Rydberg blockade on a 16-site patch of the square lattice, at detuning Δ = 3

16 atoms sit on a square grid of spacing 1 (dots are empty):
  .  1  .  .
  .  2  3  4
  5  6  7  8
  9 10 11 12
 13 14 15  .
  .  . 16  .
A radius of 1.2 blockades 22 pairs: 1–2, 2–3, 2–6, 3–4, 3–7, 4–8, 5–6, 5–9, 6–7, 6–10, 7–8, 7–11, 8–12, 9–10, 9–13, 10–11, 10–14, 11–12, 11–15, 13–14, 14–15, 15–16. No such pair may be doubly excited. In units of half the Rabi frequency, H = −Σ σˣᵢ − Δk on the allowed configurations, where k counts excited atoms and Δ = 3. Bound the lowest energy E₀.

Bounds, including those on Hψ/ψ, ⟨k⟩ and the cliques' levels, are rounded outwards (lower ones down, upper ones up). Widths come from the printed bounds.

Keeping the blockade only inside the cliques {1,2}, {3,4}, {5,6}, {7,8}, {9,13}, {10,14}, {11,12}, {15,16} enlarges the space, which can only lower the energy. Each clique is then a superatom whose drive grows as √size, with lowest level −(3 + √(9 + 4×2))/2 > −3.562, so E₀ ≥ −8×3.562 = −28.496.

Off-diagonal elements are ≤ 0, so E₀ ≥ min Hψ/ψ for any ψ > 0 (Barta). The N(k) configurations with k excitations leave at most F(k) atoms free to be excited. Take ψ = 1.78ᵏ. Then Hψ/ψ (last column) is lowest for an excited set that leaves the most free:
k | N | such a set | its free atoms | F | −k/1.78 − 3k − 1.78F ≥
0 | 1 | {} | {1…16} | 16 | −28.48
1 | 16 | {1} | {3…16} | 14 | −28.49
2 | 98 | {1,16} | {3…14} | 12 | −28.49
3 | 298 | {1,3,8} | {5,6,9,10,11,13,14,15,16} | 9 | −26.71
4 | 488 | {1,3,8,16} | {5,6,9,10,11,13,14} | 7 | −26.71
5 | 438 | {1,3,8,11,16} | {5,6,9,13,14} | 5 | −26.71
6 | 211 | {4,5,7,10,12,13} | {1,2,15,16} | 4 | −28.5
7 | 50 | {1,4,5,7,10,12,13} | {15,16} | 2 | −28.5
8 | 5 | {1,3,6,8,9,11,14,16} | {} | 0 | −28.5
So this ψ gives E₀ ≥ −28.50. From above, ψ = 3.8ᵏ weights the rows by N×14.44ᵏ, mostly k = 5 (1.5%), k = 6 (10.5%), k = 7 (36.0%) and k = 8 (51.9%). The unrounded weights give ⟨k⟩ ≥ 7.380, so E₀ ≤ −(3 + 2/3.8)⟨k⟩ ≤ −26.02.

Now let ψ be any function of k. Barta gives E₀ ≥ −28.36 if every ratio r(k) = ψ(k+1)/ψ(k) has F(k)r(k) ≤ 28.36 − 3k − k/r(k−1). Rounding each down:
  r(0) = 28.36/16 → 1.772
  r(1) = (28.36 − 3 − 1/1.772)/14 → 1.771
  r(2) = (28.36 − 6 − 2/1.771)/12 → 1.769
  r(3) = (28.36 − 9 − 3/1.769)/9 → 1.962
  r(4) = (28.36 − 12 − 4/1.962)/7 → 2.045
  r(5) = (28.36 − 15 − 5/2.045)/5 → 2.183
  r(6) = (28.36 − 18 − 6/2.183)/4 → 1.902
  r(7) = (28.36 − 21 − 7/1.902)/2 → 1.839
and finally 28.36 − 24 − 8/1.839 ≈ 0.0098 ≥ 0. This is a tridiagonal eigenproblem with squared off-diagonals (k+1)F(k) = 16, 28, 36, 36, 35, 30, 28, 16. Rayleigh's upper bound replaces F(k) by its mean (k+1)N(k+1)/N(k), giving 16, 2²×98/16 ≈ 24.5, 3²×298/98 ≈ 27.4, 4²×488/298 ≈ 26.2, 5²×438/488 ≈ 22.4, 6²×211/438 ≈ 17.3, 7²×50/211 ≈ 11.6, 8²×5/50 ≈ 6.40.

Barta's and Rayleigh's bounds, each optimized separately, with parameters counted after symmetry and widths relative to the 2.9421 that driving provably gains below −24:
  ψ(k), from the two tridiagonal eigenvalues (8 parameters): [−28.3553, −26.0339], 79%
  a factor per excited atom (8 parameters): [−28.4925, −26.9420], 53%
  × a function of k (15 parameters): [−27.7705, −26.9420], 28%
  × a factor per free atom (22 parameters, 0.4 s): [−26.9617, −26.9421], 0.67%
  × pair factors at distance 2 in the blockade graph (37 parameters, 0.9 s): [−26.9462, −26.9421], 0.14%
  eigenvector (all 1605 configurations): [−26.9422, −26.9421]

Eigenvectors also give E₀ ≥ −25.1495 at Δ = 2.75 and −28.7585 at 3.25. By concavity in Δ, the ground state's ⟨k⟩ lies between 4(26.9421 − 25.1495) = 7.1704 and 4(28.7585 − 26.9421) = 7.2656. So a measurement finds one of the 5 maximum independent sets with probability ≥ ⟨k⟩ − 7 ≥ 0.1704 (numerically 0.44).